Free energy of the spin-½ Ising antiferromagnet in a tilted field on the hyperoctagon lattice at T = 3

The infinite hyperoctagon lattice has sites A, B, C and D in each cell (x,y,z). The bonds are A–B, A–C(1,0,0), A–D(0,0,−1), B–C, B–D, C–D(0,1,0) and their translates, where a bare letter means cell 0. Each site has Pauli matrices X, Y, Z, and H is the sum of ZᵢZⱼ over bonds and −2 Xᵢ − 2 Zᵢ over sites. Bound f = −T ln tr e^(−H/T) per site.

Bounds are rounded outwards (lower ones down, upper ones up). Gaps and their scale Δ come from the printed numbers, and Δ is rounded up.

Cover the lattice with copies of a tile of N sites. The product of their Gibbs states gives Nf ≤ −T ln tr e^(−H_tile/T) + ⟨cut bonds⟩ (Gibbs–Bogoliubov). For a lower bound, put bonds related by H's symmetries in one class, and divide each coupling in the tile by the share of its class that the tiles keep. H is then the mean of that tiling's symmetric images, and as f is concave in H, Nf is at least the scaled tile's free energy.

The tile 1 = A, 2 = B, 3 = C, 4 = D has these levels.
−10.648, −7.255, −5.283 (×2), −4.740, −1.496, −1 (×2), 0.030 (×2), 0.450, 4.002, 6.252 (×2), 6.432, 13.255
With them unrounded, the trace is e^(3.55) + e^(2.42) + 2e^(1.76) + e^(1.58) + e^(0.50) + … ≈ 70.4264, and the cut bonds add 0.64570, so f ≤ −3.0295. Scaling 1–2, 2–3, 2–4 by 2 makes the trace e^(4.02) + e^(2.68) + 2e^(1.74) + e^(1.31) + e^(0.92) + … ≈ 95.304, so f ≥ −3.4179.

These are the bounds from the most compact tiles found, with times that leave out that search.
N | bonds kept | f ≥ | f ≤ | time
4 | 3 of 6 | −3.4179 | −3.0295 | 0.02 s
8 | 7 of 12 | −3.3216 | −3.0605 | 0.1 s

Now order the sites by z, then y, then x, then letter. Give each a shield, a few earlier sites, and let h be its bonds to earlier sites plus its field. By strong subadditivity, f is at least the mean over sites of ⟨h⟩ − T[S(site and shield) − S(shield)]. Each term alone is at least −T ln λmax(R), where R is e^(−h/T) traced over the site.
A has the earlier neighbour D(0,0,−1), and R has eigenvalues 2.582, 3.627. Its shield then grows by C(0,−1,0), A(−1,0,0).
B has the earlier neighbour A, and R has eigenvalues 2.582, 3.627. Its shield then grows by C(0,−1,0), A(−1,0,0).
C has the earlier neighbours B, A(−1,0,0), and R has eigenvalues 2.461, 2.957 (×2), 4.665. Its shield then grows by D(0,1,−1).
D has the earlier neighbours B, C(0,−1,0), and R has eigenvalues 2.461, 2.957 (×2), 4.665. Its shield then grows by D(−1,0,0).
So −(3/4) ln(3.627 × 3.627 × 4.665 × 4.665) gives f ≥ −4.25. The Markov entropy decomposition instead minimizes that mean over density matrices that agree wherever their images under H's symmetries overlap, with shields grown to k sites. Its gap to the best tiling's f ≤ −3.0605 is given relative to Δ = 1.09, the most that the best lower bound lets f lie below −T ln 2.
k | unknown averages | f ≥ | gap/Δ | time
1 | 20 | −3.2211 | 15% | 0.2 s
2 | 57 | −3.1695 | 10% | 0.2 s
3 | 369 | −3.1644 | 9.5% | 1 s

These are some uncertified averages in the density matrices that attain those bounds, with a dash where none of them holds the sites.
average | k = 1 | k = 2 | k = 3
⟨ZZ⟩ on A, B | −0.219 | −0.152 | −0.138
⟨X⟩ on A | 0.510 | 0.527 | 0.530
⟨Z⟩ on A | 0.254 | 0.266 | 0.269
⟨ZZ⟩ on A, C(0,−1,0) | – | −0.108 | 0.017
⟨ZZ⟩ on D(0,0,−1), C(0,−1,0) | – | 0.676 | 0.235
⟨ZZ⟩ on B, C(0,−1,0) | 0.761 | 0.211 | 0.144

With translations as the only lattice symmetry, k = 2 gives −3.1992. For comparison, the high-temperature series −T ln 2 − (19/4)T⁻¹ + 6T⁻² − (109/24)T⁻³ is no bound. It is set beside the bounds on f here.
T | k = 2 ≥ | tiles ≤ | series
12 | −8.676 | −8.648 | −8.675
6 | −4.809 | −4.753 | −4.805
3 | −3.170 | −3.060 | −3.164
3/2 | −2.648 | −2.484 | −2.885
3/4 | −2.563 | −2.378 | −6.952